Raising a lower bound a few operators at a time: 8 electrons in 6 orbitals of methyl hypochlorite with its C–O bond stretched to 2.35 Å

Methyl hypochlorite (CH₃ClO, SMILES COCl), with its C–O bond stretched from 1.40 to 2.35 Å. Bond lengths in Å: C–H6 1.09. We keep 8 electrons in 6 localized RHF/cc-pVDZ orbitals, and freeze the other 26. Filled in the mean field: 1 = σ(C–O), 2 = s(O), 3 = σ(C–H6), 4 = p(O). Empty: 5 = σ*(C–O), 6 = σ*(C–H6).

Let a_p and b_p remove an up and a down electron from orbital p, and E_pq = a_p†a_q + b_p†b_q. Then H = Σ h_pq E_pq + ½ Σ (pq|rs) (E_pq E_rs − δ_qr E_ps) is defined by these rounded integrals, with h_pq = h_qp and (pq|rs) = (qp|rs) = (rs|pq). Any others are set to zero. That can drop small repulsion integrals, apart from their mean field, which we add to h. With that and the rounding, this H is only a model of the active space. Energies are in millihartree.
h11 = −3840, h22 = −4734, h33 = −2785, h44 = −4150, h55 = −2952, h66 = −1887, h12 = −223, h13 = −59, h14 = −9, h15 = 665, h16 = 57, h23 = 1, h24 = −10, h25 = 57, h26 = −11, h34 = −2, h35 = −88, h36 = −170, h46 = 33, h56 = −144
(11|11) = 588, (11|22) = 593, (11|33) = 272, (11|44) = 581, (11|55) = 436, (11|66) = 265, (22|22) = 851, (22|33) = 191, (22|44) = 751, (22|55) = 379, (22|66) = 189, (33|33) = 710, (33|44) = 196, (33|55) = 431, (33|66) = 637, (44|44) = 782, (44|55) = 372, (44|66) = 193, (55|55) = 522, (55|66) = 416, (66|66) = 628
(12|12) = 84, (13|13) = 8, (14|14) = 33, (15|15) = 150, (16|16) = 7, (24|24) = 139, (25|25) = 37, (35|35) = 31, (36|36) = 153, (45|45) = 12, (56|56) = 24
(11|12) = 50, (11|13) = 13, (11|15) = −129, (11|16) = −14, (11|25) = −27, (11|35) = 20, (11|36) = 41, (11|46) = −6, (11|56) = 18, (22|12) = −31, (22|13) = 7, (22|15) = −209, (22|16) = −23, (22|25) = 22, (22|26) = 10, (22|35) = 14, (22|36) = 20, (22|46) = −11, (22|56) = 18, (33|12) = 14, (33|13) = −9, (33|14) = 4, (33|15) = 108, (33|16) = 24, (33|23) = −2, (33|24) = 5, (33|25) = −18, (33|26) = −5, (33|34) = −4, (33|35) = −7, (33|36) = 10, (33|46) = 4, (44|12) = 14, (44|13) = 8, (44|15) = −195, (44|16) = −21, (44|25) = −2, (44|26) = 5, (44|35) = 14, (44|36) = 20, (44|46) = −11, (44|56) = 17, (55|12) = 26, (55|13) = 11, (55|15) = 44, (55|25) = −23, (55|35) = 12, (55|36) = 99, (66|12) = 14, (66|13) = −9, (66|14) = 3, (66|15) = 102, (66|16) = 22, (66|24) = 3, (66|25) = −17, (66|26) = −4, (66|34) = −4, (66|35) = −5, (66|36) = −16, (66|46) = 4, (66|56) = −4
(12|13) = 2, (12|15) = −7, (12|25) = −54, (12|26) = −6, (12|35) = 2, (12|36) = 3, (13|15) = 2, (13|16) = 3, (13|35) = 15, (13|36) = 12, (13|56) = 10, (14|24) = 22, (14|45) = −18, (14|46) = −2, (14|56) = 2, (15|16) = 13, (15|25) = −2, (15|26) = −3, (15|36) = 34, (15|46) = 5, (15|56) = −8, (16|35) = 9, (16|36) = −7, (16|56) = 9, (24|26) = −3, (24|36) = −2, (24|45) = −9, (24|56) = 2, (25|26) = 4, (25|35) = −2, (25|36) = −5, (35|36) = 7, (35|56) = 23, (36|46) = −2, (36|56) = −2

E₀ is the lowest energy of this finite-basis H for 8 electrons with total spin 0. ⟨H⟩ is linear in the moments γ_pq = ⟨E_pq⟩ and Γ(pq|rs) = ⟨E_pq E_rs⟩ − δ_qr γ_ps, the spin-free one- and two-electron reduced density matrices (RDMs). As H is real, we can take the state to be real, with γ_pq = γ_qp and Γ(pq|rs) = Γ(rs|pq) = Γ(qp|sr). Minimizing ⟨H⟩ over all values of the moments that meet a chosen set of necessary conditions is a semidefinite program, and gives a lower bound (the variational 2-RDM method, or bootstrap).

Our operators are the excitations E_pq, the triplet excitations M_pq = √6 b_p†a_q, the singlet pairs S_pq = b_q a_p + b_p a_q, the triplet pairs T_pq = √6 a_q a_p, the hole pairs S† and T†, and c_p = √2 a_p and c†. The square roots only clear fractions. Averaging a state over all directions of its spin leaves γ and Γ unchanged, so we always do so, for trial states too. Then γ and Γ determine the averages of our operators' products. Normal ordering gives
⟨E_pq†E_rs⟩ = δ_pr γ_qs + Γ(qp|rs)
⟨S_pq†S_rs⟩ = Γ(pr|qs) + Γ(ps|qr)

The N-representability conditions that we impose are:
- Sum rules, two for the number of electrons and one for the total spin: Σ γ_pp = 8, Σ_r Γ(pq|rr) = 7γ_pq and Σ_r Γ(pr|rq) = −2γ_pq.
- Box bounds: 0 ≤ γ_pp ≤ 2, 0 ≤ Γ(pp|qq) ≤ 4, and any other γ is within ±1 and Γ within ±2.
- ⟨A†A⟩ ≥ 0 for each single operator A above.
- The square O†O has ⟨O†O⟩ ≥ 0 for every real combination O of the operators in a chosen basis, so that their moment matrix ⟨A†B⟩ is positive semidefinite. It has a block for each type of operator, and the constant 1 counts as type E. Complete blocks give the P (S, T), Q (S†, T†) and G (E, M) conditions.

This H is small enough to diagonalize, so we do that first. To make a trial state, we take the main kets of the exact lowest state, and optimize and round their amplitudes. This trial state, which we don't normalize, gives an upper bound. In its kets, pq creates the singlet pair a_p†b_q† + a_q†b_p†, and pp creates a_p†b_p†.
ψ = 500|11 22 33 44⟩ − 132|22 33 44 55⟩ + 59|15 22 33 44⟩ − 45|11 22 44 66⟩ − 20|12 33 44 55⟩ − 18|11 25 33 44⟩ − 15|22 33 44 56⟩ − 14|15 22 36 44⟩ + 12|22 44 55 66⟩ − 10|11 22 44 55⟩ − 9|11 33 44 55⟩ − 8|16 22 35 44⟩ + 8|22 36 44 55⟩ + 7|16 22 33 44⟩ − 6|15 22 44 66⟩ − 5|11 22 36 44⟩ − 4|11 22 44 56⟩ + 3|11 25 36 44⟩ + 2|11 25 44 66⟩ − 2|12 33 44 56⟩ + 2|12 36 44 55⟩ + 2|12 44 55 66⟩ − 2|13 22 44 66⟩ − |15 22 33 46⟩
Its energy is U ≈ −18337.605, and its correlation energy, counted from its first ket, is 59. The orbitals hold 1.84, 1.99, 1.98, 2.00, 0.17 and 0.02 electrons. By the gap we mean U minus the lower bound, and by a gain or loss a rise or fall of the lower bound. We also solve with complete blocks beforehand, and use that bound and E₀ to judge our progress and decide when to stop.

We start from 87 operators, and add 4 by a quick search that, after each solve, takes the candidate with the highest estimated gain per operator. That gives this basis:
Complete blocks: M, S†, T, T†
Block E: E15, E36, E51, E63
The bound is then −18350.74.

At each step we look for single operators or small groups that would rule out the current minimizer, and shortlist them, mainly by cheap estimates that use ψ. We try each candidate by solving again, and keep the one that raises the bound most per operator. Those that we show or work through are picked afterwards: the winner, and a sample that favours large gains and violations. Choices are made before rounding, and ties or very near ties are broken arbitrarily. Gains, losses and computed bounds follow from the rounded gaps, so a very small gain or loss shows as zero. Moments, matrix entries, weights and other diagnostics are each rounded from unrounded values, so they can disagree in the last digits, or show as zero when small. Numbers are computed in floating point unless they are called proved. Proved bounds are rounded outwards, and the windows between them come from the printed numbers, as do percentages. By the minimizer we mean the optimal moments, taken near their analytic centre if they aren't unique.

The dual solution is a certificate: it writes ⟨H⟩ as the bound plus nonnegative terms, such as weighted squares. A term's slack is its value in ψ, so the slacks add up to the gap and show where the bound, or ψ, falls short. In a tight certificate, an operator's square can therefore have a large weight only if the operator nearly annihilates ψ. A certificate's split into squares isn't unique, so squares that we quote in different places can come from different splits. If a square averages to −v at the minimizer, forcing it up to zero should raise the bound by about kv²/2, where k is its stiffness. A new operator often gains more than that, since it allows other squares too. One extra solve gives the stiffness of every square: 1/k = gᵀ(∇²Φ)⁻¹g, where g is the gradient of that average with respect to the independent moments, and Φ = −μ Σ log det is the interior-point solver's barrier, summed over the blocks and scalar inequalities, at the central path's point with μ = gap/200.

Step 1. The gap is 13.13. We try 29 candidates, and show 6.
Slack in each block or other part of the certificate, leaving out any that rounds to zero: E 1.8, M 7.4, S† 2.5, T† 1.4.
Terms with most slack, taking at most one from each block: the square of M56 − 0.69 M16 − 0.46 M22 − 0.34 M31 + … with weight 42 has 3.5; the square of E36 + 0.14 E15 + 0.13 E63 + 0.1 E51 with weight 238 has 1.8.
add | lowest eigenvector of the enlarged matrix | eigenvalue −v | eigenvector's square in ψ | k | kv²/2 | gain
E11, E33 | 0.8 E36 + 0.4 E15 − 0.3 E11 + 0.3 E33 + … | −0.047 | 0.020 | 2100 | 2.3 | 4.35
E11, E44 | 0.8 E36 + 0.4 E15 − 0.3 E11 + 0.2 E44 + … | −0.044 | 0.016 | 1400 | 1.4 | 3.06
E21 | 0.8 E36 + 0.6 E21 + 0.1 E15 + 0.1 E63 + … | −0.018 | 0.0044 | 13000 | 2.1 | 3.41
E52 | E36 + 0.2 E15 + 0.1 E63 − 0.05 E52 + … | −0.0049 | 0.010 | 20000 | 0.24 | 0.60
E55 | 0.9 E36 + 0.3 E55 + 0.2 E15 + 0.1 E63 + … | −0.048 | 0.023 | 2000 | 2.3 | 5.26
S33, S66 | S66 + 0.1 S33 | −0.012 | 0.0048 | 2000 | 0.14 | 0.24
We keep E55, which counts the electrons in σ*(C–O).

Step 2. The gap is 7.87. We try 30 candidates, and show 7.
Slack by part: E 0.8, M 4.9, S† 1.3, T† 0.9.
Terms with most slack: the square of M56 − 0.49 M22 − 0.16 M16 + 0.11 M33 + … with weight 52 has 2.8; the square of E36 + 0.12 E55 + 0.12 E63 + 0.1 E15 + … with weight 299 has 0.8.
(a) The minimizer has Γ(36|36) = −0.22 (−0.18 in ψ; coefficient 153 in ⟨H⟩, counting every term with this moment), Γ(66|66) = 0.011 (0.016 in ψ), Γ(56|56) = −0.014 (0.003 in ψ; coefficient 24 in ⟨H⟩), Γ(33|33) = 1.96, Γ(35|35) = −0.07 and Γ(55|55) = 0.13. For O = S66 + 0.1 S33 + 0.1 S55,
⟨O†O⟩ = 2Γ(66|66) + 0.02Γ(33|33) + 0.02Γ(55|55) + 0.4Γ(36|36) + 0.4Γ(56|56) + 0.04Γ(35|35) = 0.022 + 0.039 + 0.003 − 0.088 − 0.006 − 0.003 = −0.033, against 0.0031 in ψ.
Adding S33, S55 and S66 would give the enlarged matrix the lowest eigenvalue −0.036, whose eigenvector's square has stiffness 2200, which suggests a gain of 1.4. They gain 1.26.
(b) The minimizer has Γ(36|36) = −0.22 (−0.18 in ψ; coefficient 153 in ⟨H⟩) and Γ(55|66) = 0.05 (0.01 in ψ). For A = E36, B = E66, C = E55 and D = E63,
⟨A†A⟩ = γ66 + Γ(36|63) = 0.0344
⟨A†B⟩ = Γ(36|66) = 0.0108, ⟨B†B⟩ = γ66 + Γ(66|66) = 0.046
⟨A†C⟩ = Γ(36|55) = −0.0353, ⟨B†C⟩ = Γ(55|66) = 0.051, ⟨C†C⟩ = γ55 + Γ(55|55) = 0.310
⟨A†D⟩ = Γ(36|36) = −0.2233, ⟨B†D⟩ = γ36 + Γ(36|66) = −0.008, ⟨C†D⟩ = Γ(36|55) = −0.035, ⟨D†D⟩ = γ33 + Γ(36|63) = 1.97
So O = A − 0.4B + 0.2C + 0.1D has ⟨O†O⟩ = −0.0025, against 0.011 in ψ.
Adding E66 would give eigenvalue −0.0062 and stiffness 13000, so we expect 0.25. It gains 0.86.
Gains from other candidates: E11, E33 and E66 → 1.73; E21 → 0.03; E33 and E66 → 0.89; E44 → 0.13; S33 and S66 → 0.75.
We keep E66, which counts the electrons in σ*(C–H6).

Step 3. The gap is 7.01. We try 29 candidates, and show 7.
(a) The minimizer has Γ(16|56) = −0.019 (0.000 in ψ; coefficient 18 in ⟨H⟩), Γ(36|36) = −0.22 (−0.18 in ψ; coefficient 153 in ⟨H⟩), Γ(11|55) = 0.04, Γ(13|53) = 0.01, Γ(15|51) = 0.02, Γ(33|33) = 1.97 and Γ(66|66) = 0.013. For O = S66 + 0.4 S15 + 0.1 S33,
⟨O†O⟩ = 2Γ(66|66) + 0.16[Γ(11|55) + Γ(15|51)] + 0.02Γ(33|33) + 1.6Γ(16|56) + 0.4Γ(36|36) + 0.16Γ(13|53) = 0.026 + 0.010 + 0.039 − 0.030 − 0.088 + 0.002 = −0.041, against 0.010 in ψ.
Adding S15, S33 and S66 would give eigenvalue −0.033 and stiffness 1400, so we expect 0.76. They gain 0.82.
(b) The minimizer has Γ(55|66) = 0.04 (0.01 in ψ). For A = E66, B = E11, C = E33 and D = E55,
⟨A†A⟩ = γ66 + Γ(66|66) = 0.045
⟨A†B⟩ = Γ(11|66) = 0.035, ⟨B†B⟩ = γ11 + Γ(11|11) = 3.624
⟨A†C⟩ = Γ(33|66) = 0.005, ⟨B†C⟩ = Γ(11|33) = 3.631, ⟨C†C⟩ = γ33 + Γ(33|33) = 3.938
⟨A†D⟩ = Γ(55|66) = 0.045, ⟨B†D⟩ = Γ(11|55) = 0.043, ⟨C†D⟩ = Γ(33|55) = 0.320, ⟨D†D⟩ = γ55 + Γ(55|55) = 0.308
So O = A − 0.8B + 0.8C − 0.8D has ⟨O†O⟩ = −0.040, against 0.016 in ψ.
Adding E11 and E33 would give eigenvalue −0.015 and stiffness 4600, so we expect 0.52. They gain 0.87, and separately they gain 0.01 and 0.03.
Gains from other candidates: E11, E16 and E33 → 1.22; E16 → 0.30; E25 → 0.24; E52 → 0.35; S33 and S66 → 0.48.
We keep E11 and E33. The sum E33 + E66 counts the electrons in σ(C–H6) and σ*(C–H6) together, and that number fluctuates much less than its parts: its variance is 0.0036 in ψ, against 0.037 for E33 alone. The new certificate has E33 in the square of E36 − 0.92 E66 + 0.7 E55 − 0.65 E33 + …, with weight 40, and its cross terms with E33 supply −51 of the coefficient −340 of γ36 in ⟨H⟩.

Step 4. The gap is 6.14. We try 31 candidates, and show 6.
The minimizer has Γ(15|46) = −0.037 (−0.007 in ψ; coefficient 10 in ⟨H⟩) and Γ(11|46) = 0.026 (−0.001 in ψ; coefficient −12 in ⟨H⟩). For A = E46, B = E15, C = E51 and D = E11,
⟨A†A⟩ = γ66 + Γ(46|64) = 0.0041
⟨A†B⟩ = Γ(15|64) = −0.0001, ⟨B†B⟩ = γ55 + Γ(15|51) = 0.197
⟨A†C⟩ = Γ(15|46) = −0.037, ⟨B†C⟩ = Γ(15|15) = −0.484, ⟨C†C⟩ = γ11 + Γ(15|51) = 1.85
⟨A†D⟩ = Γ(11|46) = 0.026, ⟨B†D⟩ = γ15 + Γ(11|15) = 0.384, ⟨C†D⟩ = Γ(11|15) = 0.22, ⟨D†D⟩ = γ11 + Γ(11|11) = 3.62
So O = A + 0.6B + 0.2C − 0.1D has ⟨O†O⟩ = −0.0059, against 0.010 in ψ.
Adding E46 would give eigenvalue −0.0088 and stiffness 1100, so we expect 0.04. It gains 0.09.
Other candidates:
add | eigenvector | −v | in ψ | k | kv²/2 | gain
E16 | 0.6 E36 − 0.4 E16 − 0.4 E66 + 0.3 E55 + … | −0.0040 | 0.0031 | 15000 | 0.12 | 0.35
E52 | 0.7 E36 + 0.5 E15 − 0.3 E11 − 0.06 E52 + … | −0.0051 | 0.0035 | 31000 | 0.40 | 0.50
E56 | 0.7 E36 − 0.4 E66 + 0.3 E55 − 0.3 E56 + … | −0.0016 | 0.0041 | 16000 | 0.02 | 0.09
S11, S55, S66 | 0.7 S55 + 0.7 S66 + 0.2 S11 | −0.040 | 0.030 | 630 | 0.50 | 0.38
S15, S55, S66 | 0.7 S15 + 0.6 S66 + 0.4 S55 | −0.044 | 0.019 | 1100 | 1.1 | 0.60
We keep E52, which moves an electron from s(O) to σ*(C–O).

Step 5. The gap is 5.64. We try 31 candidates.
Terms with most slack: the square of M56 + 0.74 M16 − 0.55 M33 + 0.5 M31 + … with weight 12 has 1.3; the square of E36 − 0.42 E66 + 0.33 E55 + 0.29 E11 + … with weight 191 has 0.5.
As a check, we then solve for each operator not yet in block E, with these gains: the constant → 0.26; E12 → 0.13; E13 → 0.00; E14 → 0.00; E16 → 0.34; E21 → 0.01; E22 → 0.24; E23 → 0.01; E24 → 0.00; E25 → 0.03; E26 → 0.12; E31 → 0.14; E32 → 0.00; E34 → 0.00; E35 → 0.08; E41 → 0.00; E42 → 0.00; E43 → 0.01; E44 → 0.21; E45 → 0.02; E46 → 0.11; E53 → 0.12; E54 → 0.00; E56 → 0.09; E61 → 0.05; E62 → 0.00; E64 → 0.01; E65 → 0.11.
The best of these is also the best of our candidates. We keep E16, which moves an electron from σ*(C–H6) to σ(C–O). Since E16 takes an electron from the nearly empty σ*(C–H6), it nearly annihilates ψ, and its square averages to only 0.0042 there. The new certificate has E16 in the square of E36 − 0.32 E66 + 0.27 E55 − 0.19 E33 − 0.13 E16 + …, with weight 260, and its cross terms with E16 supply 13 of the coefficient 48 of Γ(16|33) in ⟨H⟩.

Step 6. The gap is 5.30. We try 31 candidates, and show 12.
(a) The minimizer has γ66 = 0.028 (0.021 in ψ). For A = E66, B = E33 and C = 1,
⟨A†A⟩ = γ66 + Γ(66|66) = 0.0477
⟨A†B⟩ = Γ(33|66) = 0.0060, ⟨B†B⟩ = γ33 + Γ(33|33) = 3.9470
⟨A†C⟩ = γ66 = 0.02787, ⟨B†C⟩ = γ33 = 1.97428, ⟨C†C⟩ = 1
So O = A + 0.96B − 1.93C has ⟨O†O⟩ = −0.0018, against 0.0036 in ψ.
Adding the constant would give eigenvalue −0.0011 and stiffness 230000, so we expect 0.14. It gains 0.27.
(b) The minimizer has Γ(56|56) = −0.029 (0.003 in ψ; coefficient 24 in ⟨H⟩), Γ(11|11) = 1.80, Γ(15|15) = −0.486, Γ(16|16) = −0.032, Γ(55|55) = 0.143 and Γ(66|66) = 0.020. For O = S55 + 0.9 S66 + 0.3 S11,
⟨O†O⟩ = 2Γ(55|55) + 1.62Γ(66|66) + 0.18Γ(11|11) + 3.6Γ(56|56) + 1.2Γ(15|15) + 1.08Γ(16|16) = 0.286 + 0.032 + 0.324 − 0.104 − 0.583 − 0.035 = −0.080, against 0.058 in ψ.
Adding S11, S55 and S66 would give eigenvalue −0.043 and stiffness 580, so we expect 0.54. They gain 0.36.
Gains from other candidates: E12 → 0.13; E21 → 0.01; E22 → 0.25; E25 → 0.04; E31 → 0.08; E45 → 0.02; E53 → 0.05; E61 → 0.02; E65 → 0.10; S15, S55 and S66 → 0.49.
We keep the constant.

Step 7. The gap is 5.03. We try 30 candidates, and show 8.
Slack by part: E 0.8, M 2.4, S† 1.0, T† 0.8.
(a) The minimizer has Γ(13|65) = −0.057 (−0.025 in ψ; coefficient 20 in ⟨H⟩) and Γ(56|56) = −0.030 (0.003 in ψ; coefficient 24 in ⟨H⟩). For A = E56, B = E13, C = E65 and D = E53,
⟨A†A⟩ = γ66 + Γ(56|65) = 0.016
⟨A†B⟩ = Γ(13|65) = −0.057, ⟨B†B⟩ = γ33 + Γ(13|31) = 0.156
⟨A†C⟩ = Γ(56|56) = −0.030, ⟨B†C⟩ = Γ(13|56) = 0.001, ⟨C†C⟩ = γ55 + Γ(56|65) = 0.16
⟨A†D⟩ = γ36 + Γ(35|56) = −0.04, ⟨B†D⟩ = Γ(13|35) = −0.16, ⟨C†D⟩ = Γ(35|65) = −0.01, ⟨D†D⟩ = γ33 + Γ(35|53) = 1.81
So O = A + 0.4B + 0.2C + 0.05D has ⟨O†O⟩ = −0.016, against 0.031 in ψ.
Adding E13, E53, E56 and E65 would give eigenvalue −0.019 and stiffness 3800, so we expect 0.69. They gain 0.98.
(b) The minimizer has Γ(56|56) = −0.030 (0.003 in ψ; coefficient 24 in ⟨H⟩), Γ(16|56) = −0.019 (0.000 in ψ; coefficient 18 in ⟨H⟩), Γ(11|55) = 0.043, Γ(15|51) = 0.020, Γ(15|55) = −0.064, Γ(55|55) = 0.14 and Γ(66|66) = 0.021. For O = S15 + 0.9 S66 + 0.6 S55,
⟨O†O⟩ = [Γ(11|55) + Γ(15|51)] + 1.62Γ(66|66) + 0.72Γ(55|55) + 3.6Γ(16|56) + 2.4Γ(15|55) + 2.16Γ(56|56) = 0.063 + 0.034 + 0.101 − 0.068 − 0.154 − 0.065 = −0.089, against 0.044 in ψ.
Adding S15, S55 and S66 would give eigenvalue −0.040 and stiffness 1300, so we expect 1.0. They gain 0.57.
Gains from other candidates: E13 and E56 → 0.41; E45 → 0.03; E46 → 0.15; S11, S15, S55 and S66 → 0.73; S11, S33, S55 and S66 → 0.87; S11, S55 and S66 → 0.38.
We keep E13, E53, E56 and E65.

Step 8. The gap is 4.05. We try 26 candidates, and show 9.
Terms with most slack: the square of E56 + 0.34 E16 + 0.32 E13 − 0.28 E36 + … with weight 52 has 1.1; the square of M33 − 0.39 M15 + 0.32 M36 − 0.28 M55 + … with weight 41 has 0.5; the square of S33† + 0.61 S15† + 0.31 S36† + 0.26 S44† + … with weight 67 has 0.40.
add | eigenvector | −v | in ψ | k | kv²/2 | gain
E21 | 0.7 E21 + 0.7 E36 + 0.1 E15 + 0.1 E56 + … | −0.00052 | 0.00067 | 40000 | 0.01 | 0.03
E25 | 0.7 E25 − 0.7 E36 − 0.1 E55 + 0.09 E66 + … | −0.0016 | 0.00041 | 13000 | 0.02 | 0.04
E31 | 0.6 E31 + 0.4 E15 + 0.3 E16 + 0.3 E55 + … | −0.0030 | 0.0070 | 12000 | 0.05 | 0.13
E35 | 0.7 E56 + 0.6 E35 − 0.2 E15 − 0.2 E66 + … | −0.0038 | 0.011 | 24000 | 0.17 | 0.24
E41 | 0.6 E41 + 0.5 E56 + 0.5 E36 − 0.2 E15 + … | −0.00072 | 0.0060 | 8700 | <0.01 | 0.02
E45 | 0.7 E36 + 0.6 E45 − 0.2 E15 − 0.2 E16 + … | −0.0021 | 0.00089 | 1400 | <0.01 | 0.03
E46 | 0.7 E46 + 0.6 E15 + 0.2 E51 + 0.1 E16 + … | −0.015 | 0.0023 | 950 | 0.11 | 0.17
S15, S55, S66 | 0.7 S15 + 0.6 S66 + 0.4 S55 | −0.034 | 0.018 | 830 | 0.48 | 0.31
S33, S66 | S66 + 0.1 S33 | −0.0021 | 0.00045 | 7500 | 0.02 | 0.02
We keep E35, which moves an electron from σ*(C–O) to σ(C–H6). Since E35 puts an electron into the nearly full σ(C–H6), it nearly annihilates ψ, and its square averages to only 0.0028 there. The new certificate has E35 in the square of E66 + 0.87 E33 − 0.8 E56 − 0.51 E35 − 1.94 + …, with weight 53, and its cross terms with E35 supply 44 of the coefficient 46 of Γ(35|65) in ⟨H⟩.

Step 9. The gap is 3.81. We try 26 candidates, and show 8.
add | eigenvector | −v | in ψ | k | kv²/2 | gain
E23 | 0.7 E23 + 0.6 E56 + 0.3 E13 − 0.2 E15 + … | −0.00046 | 0.0069 | 34000 | <0.01 | 0.00
E26 | 0.7 E26 − 0.6 E15 − 0.2 E51 − 0.1 E16 + … | −0.0025 | 0.0017 | 2200 | 0.01 | 0.02
E31 | 0.6 E31 + 0.4 E16 + 0.4 E15 + 0.3 E35 + … | −0.0037 | 0.0079 | 11000 | 0.08 | 0.17
E43 | 0.6 E43 − 0.6 E56 − 0.2 E35 + 0.2 E15 + … | −0.0012 | 0.0079 | 4400 | <0.01 | 0.03
E46 | 0.7 E46 + 0.6 E15 + 0.2 E51 + 0.1 E16 + … | −0.014 | 0.0021 | 970 | 0.10 | 0.16
E61 | 0.7 E15 + 0.5 E16 − 0.3 E36 + 0.04 E61 + … | −0.0018 | 0.0023 | 20000 | 0.03 | 0.08
S11, S55, S66 | 0.7 S55 + 0.6 S66 + 0.2 S11 | −0.032 | 0.029 | 270 | 0.14 | 0.12
S15, S55, S66 | 0.7 S15 + 0.6 S66 + 0.4 S55 | −0.030 | 0.018 | 650 | 0.29 | 0.26
We keep E31, which moves an electron from σ(C–O) to σ(C–H6).

Step 10. The gap is 3.64. We try 24 candidates, and show 7.
(a) The minimizer has Γ(15|46) = −0.040 (−0.007 in ψ; coefficient 10 in ⟨H⟩) and Γ(46|64) = −0.0240 (−0.0213 in ψ; coefficient 0 in ⟨H⟩). For A = E46, B = E15 and C = E51,
⟨A†A⟩ = γ66 + Γ(46|64) = 0.0009
⟨A†B⟩ = Γ(15|64) = −0.0014, ⟨B†B⟩ = γ55 + Γ(15|51) = 0.191
⟨A†C⟩ = Γ(15|46) = −0.040, ⟨B†C⟩ = Γ(15|15) = −0.484, ⟨C†C⟩ = γ11 + Γ(15|51) = 1.85
So O = A + 0.2B + 0.07C has ⟨O†O⟩ = −0.0021, against 0.0029 in ψ.
Adding E46 would give eigenvalue −0.015 and stiffness 960, so we expect 0.11. It gains 0.17.
(b) The minimizer has Γ(56|56) = −0.026 (0.003 in ψ; coefficient 24 in ⟨H⟩), Γ(11|11) = 1.80, Γ(13|13) = 0.02, Γ(15|15) = −0.48, Γ(16|16) = −0.03, Γ(33|33) = 1.97, Γ(35|35) = −0.07, Γ(36|36) = −0.19, Γ(55|55) = 0.138 and Γ(66|66) = 0.017. For O = S66 + 0.9 S55 + 0.2 S11 + 0.1 S33,
⟨O†O⟩ = 2Γ(66|66) + 1.62Γ(55|55) + 0.08Γ(11|11) + 0.02Γ(33|33) + 3.6Γ(56|56) + 0.8Γ(16|16) + 0.4Γ(36|36) + 0.72Γ(15|15) + 0.36Γ(35|35) + 0.08Γ(13|13) = 0.441 (diagonal) − 0.563 (cross terms) = −0.122, against 0.018 in ψ.
Adding S11, S33, S55 and S66 would give eigenvalue −0.072 and stiffness 330, so we expect 0.86. They gain 0.73.
Gains from other candidates: E25 → 0.02; E26 → 0.03; S11, S55 and S66 → 0.24; S15, S55 and S66 → 0.21; S33 and S66 → 0.04.
We keep S11, S33, S55 and S66. To see why S66 and S33 go together, note that S66|11 22 44 66⟩ = S33|11 22 33 44⟩. These kets have amplitudes −45 and 500 in ψ, so they cancel in S66 + 0.09 S33. Its square averages to 0.00021 in ψ, against 0.032 for S66 alone. The new certificate has S33 in the square of S66 + 0.4 S55 + 0.11 S33 + 0.1 S11, with weight 23.

Step 11. The gap is 2.907. We try 24 candidates.
Slack by part: E 1.39, M 0.62, S 0.07, S† 0.46, T† 0.37.
Terms with most slack: the square of E31 − 0.97 E33 − 0.95 E66 + 1.39 + … with weight 27 has 0.6; the square of M33 − 0.69 M15 + 0.52 M66 + 0.38 M36 + … with weight 39 has 0.34; the square of T15† + 0.63 T14† + 0.39 T25† − 0.34 T12† + … with weight 84 has 0.21.
As a check, we then solve for each operator not yet in block E, with these gains: E12 → 0.018; E14 → 0.001; E21 → 0.024; E22 → 0.025; E23 → 0.007; E24 → 0.002; E25 → 0.021; E26 → 0.027; E32 → 0.020; E34 → 0.004; E41 → 0.010; E42 → 0.002; E43 → 0.028; E44 → 0.025; E45 → 0.025; E46 → 0.175; E54 → 0.012; E61 → 0.161; E62 → 0.006; E64 → 0.060.
And for each not yet in block S: S12 → 0.058; S13 → 0.006; S14 → 0.000; S15 → 0.182; S16 → 0.017; S22 → 0.005; S23 → 0.000; S24 → 0.000; S25 → 0.008; S26 → 0.001; S34 → 0.009; S35 → 0.000; S36 → 0.031; S44 → 0.001; S45 → 0.000; S46 → 0.000; S56 → 0.001.
The best of these is also the best of our candidates. We keep S15, which takes a singlet pair from σ(C–O) and σ*(C–O).

Step 12. The gap is 2.725. We try 28 candidates, and show 9.
The minimizer has Γ(15|46) = −0.041 (−0.007 in ψ; coefficient 10 in ⟨H⟩) and Γ(11|46) = 0.032 (−0.001 in ψ; coefficient −12 in ⟨H⟩). For A = E46, B = E15, C = E51 and D = E11,
⟨A†A⟩ = γ66 + Γ(46|64) = 0.001
⟨A†B⟩ = Γ(15|64) = −0.0016, ⟨B†B⟩ = γ55 + Γ(15|51) = 0.191
⟨A†C⟩ = Γ(15|46) = −0.041, ⟨B†C⟩ = Γ(15|15) = −0.482, ⟨C†C⟩ = γ11 + Γ(15|51) = 1.85
⟨A†D⟩ = Γ(11|46) = 0.032, ⟨B†D⟩ = γ15 + Γ(11|15) = 0.373, ⟨C†D⟩ = Γ(11|15) = 0.22, ⟨D†D⟩ = γ11 + Γ(11|11) = 3.64
So O = A + 0.6B + 0.2C − 0.1D has ⟨O†O⟩ = −0.014, against 0.010 in ψ.
Adding E46 would give eigenvalue −0.015 and stiffness 1000, so we expect 0.11. It gains 0.154.
Gains from other candidates: E12 → 0.014; E21 → 0.020; E26 → 0.020; E43 → 0.018; E44 → 0.015; E64 → 0.042; S12 and S36 → 0.091; S25 → 0.006.
We keep E46, which moves an electron from σ*(C–H6) to p(O). The new certificate has E46 in the square of E66 + 0.88 E33 + 0.56 E46 + 0.22 E51 − 2.06 + …, with weight 19, and its cross terms with E46 supply 4.7 of the coefficient 10 of Γ(15|46) in ⟨H⟩.

With 19 operators added, the bound is −18340.176 and the gap is 2.571. We stop here, because little is left to gain in this way.

To judge what completing one block would gain, we can add up kv²/2 over the negative eigenvectors that it would have at the last minimizer:
block | lowest eigenvalue | Σ kv²/2 | gain
E | −0.0039 | 0.057 | 0.247
S | −0.0069 | 0.21 | 0.274
Completing every block, which gives all of P, Q and G, would leave a gap of 2.085. Adding the T1 and T2 conditions as well, ⟨O†O + OO†⟩ ≥ 0 for every cubic O, would leave 0.304.

The sum-of-squares certificate for the conditions that we chose, rounded to rational numbers and verified in exact arithmetic, proves E₀ ≥ −18340.176. These are some of its main squares:
weight | operator | slack
405 | E36 + 0.17 E55 + 0.1 E63 − 0.21 + … | 0.18
174 | E66 + 0.95 E33 + 0.22 E15 − 1.94 + … | 0.36
143 | M25 + 0.26 M15 + 0.16 M26 − 0.13 M22 + … | 0.02
42 | M33 − 0.52 M15 + 0.36 M66 + 0.35 M36 + … | 0.30
35 | M36 + 0.41 M15 + 0.2 M43 − 0.18 M55 + … | 0.10
33 | E15 + 0.67 E31 − 0.64 E56 + 0.42 E55 + … | 0.42
Note that E36|11 22 44 66⟩ = E63|11 22 33 44⟩. These kets have amplitudes −45 and 500 in ψ, so they cancel in E36 + 0.09 E63. Its square averages to 0.0047 in ψ, against 0.021 for E36 alone.

With the trial state, we have proved −18340.176 ≤ E₀ ≤ −18337.604, a window of 2.572, or 4.4% of ψ's correlation energy. Our earlier diagonalization gave E₀ ≈ −18337.908, so the lower bound is off by 2.268 and the upper by 0.304.